The order of the levels of a spiked oscillator

In the continuum in three dimensions, H = −∇² + V(r) (ħ = 1, mass ½), with V(r) = r² + 0.1/√r. A level's label starts with its number of radial nodes plus one. In what order do the lowest levels come, and how short a proof does each step have?

Bounds are rounded outwards (lower ones down, upper ones up), and each staircase's heights away from the curve that it bounds, sometimes with an extra margin. Gaps between levels come from the printed numbers.

At a fixed energy ε, the reduced radial function obeys w″ = Qw, with Q = ℓ(ℓ + 1)/r² + (V − ε). By Sturm's theorem its zeros count the sector's levels below ε, and raising Q can only remove zeros. So a staircase above Q can prove that one level is below ε, and a staircase below Q that the next is above. The table lists consecutive levels from a validated integration, with the running number of states, not counting spin. It then gives the uncertified kinetic energy, the gap to the next level, between the middles of their intervals and relative to the lower one's kinetic energy, a separating ε, and the fewest steps found for the two staircases, with at most 60 each and round radii.

level | E between | states | ⟨T⟩ | gap | ε | steps
1s | 3.102 and 3.103 | 1 | 1.49 | 133% | – | none found
1p | 5.085 and 5.086 | 4 | 2.49 | 80% | 6.1 | 8 + 3
1d | 7.0766 and 7.0767 | 9 | 3.49 | 0.37% | – | none found
2s | 7.0894 and 7.0895 | 10 | 3.49 | 57% | – | none found
1f | 9.07120 and 9.07121 | 17 | 4.49 | 0.17% | – | none found
2p | 9.07881 and 9.07882 | 20 | 4.49 | 44% | 10.1 | 12 + 3
1g | 11.06725 and 11.06726 | 29 | 5.49 | 0.097% | – | none found
2d | 11.07257 and 11.07258 | 34 | 5.49 | 0.18% | – | none found
3s | 11.08228 and 11.08229 | 35 | 5.49 | – | – | –

On a step of height ±k², let a be k times its length. Then y = w′/w becomes k(y + k tanh a)/(k + y tanh a) for +k², and k(y − k tan a)/(k + y tan a) for −k². w starts at zero, and the last step adds a zero if it's entered with y < −k. A wall is an infinitely high step, which starts w at zero or ends the count. Each row gives the radius where a step ends, its height (proved in interval arithmetic), a, the new y and the zeros so far. The proof itself uses unrounded a and y.

For 1p < 6.1, Q = 2/r² + 0.1/√r − 6.1 + r², and a staircase above Q must give at least one zero:
r | height | a | y | zeros
0.33 | wall | – | ∞ | 0
0.61 | 12.55 | 0.9919 | 4.672 | 0
0.89 | −0.22 | 0.1313 | 1.991 | 0
1.6 | −2.67 | 1.160 | −0.4639 | 0
1.95 | −1.69 | 0.4550 | −1.333 | 0
2.4 | 0.08 | 0.1273 | −3.213 | 0
3.4 | 5.69 | 2.385 | 2.675 | 1
∞ | wall | – | – | 1

For 1d > 6.1, Q = 6/r² + 0.1/√r − 6.1 + r², and a staircase below Q must give no zeros:
r | height | a | y | zeros
0.87 | 2.69 | 1.427 | 1.841 | 0
2.45 | −1.13 | 1.680 | −0.7791 | 0
∞ | 0.96 | – | k ≈ 0.9798 | 0

For 2p < 10.1, Q = 2/r² + 0.1/√r − 10.1 + r², and a staircase above Q must give at least two zeros:
r | height | a | y | zeros
0.25 | wall | – | ∞ | 0
0.46 | 22.17 | 0.9888 | 6.221 | 0
0.67 | −0.28 | 0.1111 | 2.665 | 0
0.91 | −5.07 | 0.5404 | 0.7686 | 0
1.55 | −6.75 | 1.663 | −13.11 | 0
2.2 | −4.77 | 1.420 | 0.7147 | 1
2.45 | −3.7 | 0.4809 | −0.2419 | 1
2.7 | −2.47 | 0.3929 | −0.9542 | 1
2.95 | −1.1 | 0.2622 | −1.635 | 1
3.3 | 1.03 | 0.3552 | −2.859 | 1
4.1 | 6.88 | 2.098 | 5.435 | 2
∞ | wall | – | – | 2

For 1g > 10.1, Q = 20/r² + 0.1/√r − 10.1 + r², and a staircase below Q must give no zeros:
r | height | a | y | zeros
1.35 | 2.78 | 2.251 | 1.705 | 0
2.95 | −1.09 | 1.670 | −0.7923 | 0
∞ | 0.95 | – | k ≈ 0.9747 | 0